Smearing bounds for a quantum plasma of two species

Point charges Z fill space on a rigid background of charge density −3/(4πr_s³), with Coulomb forces, in Hartree units. We bound the ground-state energy per particle, ε, at r_s = 0.04, 0.4, 1.5 and 8.

Species | Fixed share | Z | Mass | Statistics
A | 0.9 | 3 | 1 | Bose
B | 0.1 | 5 | 5 | Bose

Bounds are rounded outwards (lower ones down, upper ones up), and each species' trial energy is rounded up. Gaps come from the printed numbers.

Following Lieb and Narnhofer, smear each charge over a radius R, with a share Q(y) of it within yR. By Newton's theorem that lowers the repulsion, and with the self-energies Z²α/R added the electrostatic energy is positive. Here α = (1 + ∫₀¹Q²/y² dy)/2. The background costs ZβR²/(2r_s³) more, with β = ∫₀¹y² dQ. The best R = r_s∛(Zα/β) bounds the potential energy by −cZ^(5/3)/r_s, where c = (3/2)∛(α²β).

(a) The density ∝ (1 + 3y³)(1 − y⁴)/y² has Q = (40/47)y + (30/47)y⁴ − (8/47)y⁵ − (15/47)y⁸, so Q²/y² = 1600/2209 + (2400/2209)y³ − (640/2209)y⁴ + (900/2209)y⁶ − (1680/2209)y⁷ + (64/2209)y⁸ − (900/2209)y¹⁰ + (240/2209)y¹¹ + (225/2209)y¹⁴. Then 2α = 1 + 1600/2209 + 600/2209 − 128/2209 + 900/15463 − 210/2209 + 64/19881 − 900/24299 + 20/2209 + 15/2209 = 2882786/1530837, and β = 40/141 + 20/47 − 40/329 − 12/47 = 328/987. So ∛(α/β) = 1.415 and c ≤ 0.9982.

(b) The density ∝ (1 + y) has Q = (4/7)y³ + (3/7)y⁴, so Q²/y² = (16/49)y⁴ + (24/49)y⁵ + (9/49)y⁶. Then 2α = 1 + 16/245 + 4/49 + 9/343 = 2012/1715, and β = 12/35 + 2/7 = 22/35. So ∛(α/β) = 0.9772 and c ≤ 0.9004.

(c) The density ∝ y²(1 + 3y²)(1 − y²) has Q = (21/16)y⁵ + (15/8)y⁷ − (35/16)y⁹, so Q²/y² = (441/256)y⁸ + (315/64)y¹⁰ − (285/128)y¹² − (525/64)y¹⁴ + (1225/256)y¹⁶. Then 2α = 1 + 49/256 + 315/704 − 285/1664 − 35/64 + 1225/4352 = 5845/4862, and β = 15/16 + 35/24 − 315/176 = 20/33. So ∛(α/β) = 0.9973 and c ≤ 0.9042.

The uniform ball has α = β = 3/5 and c = 9/10, the best of these. Here ⟨Z^(5/3)⟩ = 0.9 × 6.2403 + 0.1 × 14.620 = 7.0783, which one radius for all would raise to ∛(⟨Z²⟩²⟨Z⟩) = ∛(10.6² × 3.2) = 7.1108. The kinetic energy is dropped. From above, bosons take a Bogoliubov state or a bcc crystal of Gaussians. The species are either mixed but independent, or apart in neutral domains, and the table has each one's energy per particle.

r_s | 0.04 | 0.4 | 1.5 | 8
ε ≥, uniform balls of one radius | −160.0 | −16.00 | −4.267 | −0.8000
ε ≥, (a) | −176.7 | −17.67 | −4.711 | −0.8832
ε ≥, (b) | −159.4 | −15.94 | −4.249 | −0.7967
ε ≥, (c) | −160.1 | −16.01 | −4.267 | −0.8001
ε ≥, uniform balls with R ∝ ∛Z | −159.3 | −15.93 | −4.247 | −0.7964
A mixed | −40.1 (Bogoliubov) | −4.95 (Bogoliubov) | −2.223 (crystal) | −0.5544 (crystal)
B mixed | −102.4 (crystal) | −15.28 (crystal) | −4.379 (crystal) | −0.8549 (crystal)
ε ≤, mixed | −46.3 | −5.98 | −2.438 | −0.5844
A apart | −42.1 (Bogoliubov) | −5.22 (Bogoliubov) | −2.311 (crystal) | −0.5837 (crystal)
B apart | −142.9 (crystal) | −26.81 (crystal) | −7.914 (crystal) | −1.5708 (crystal)
ε ≤, apart | −52.1 | −7.37 | −2.871 | −0.6824
best gap/(0.9⟨Z^(5/3)⟩/r_s) | 67% | 54% | 32% | 14%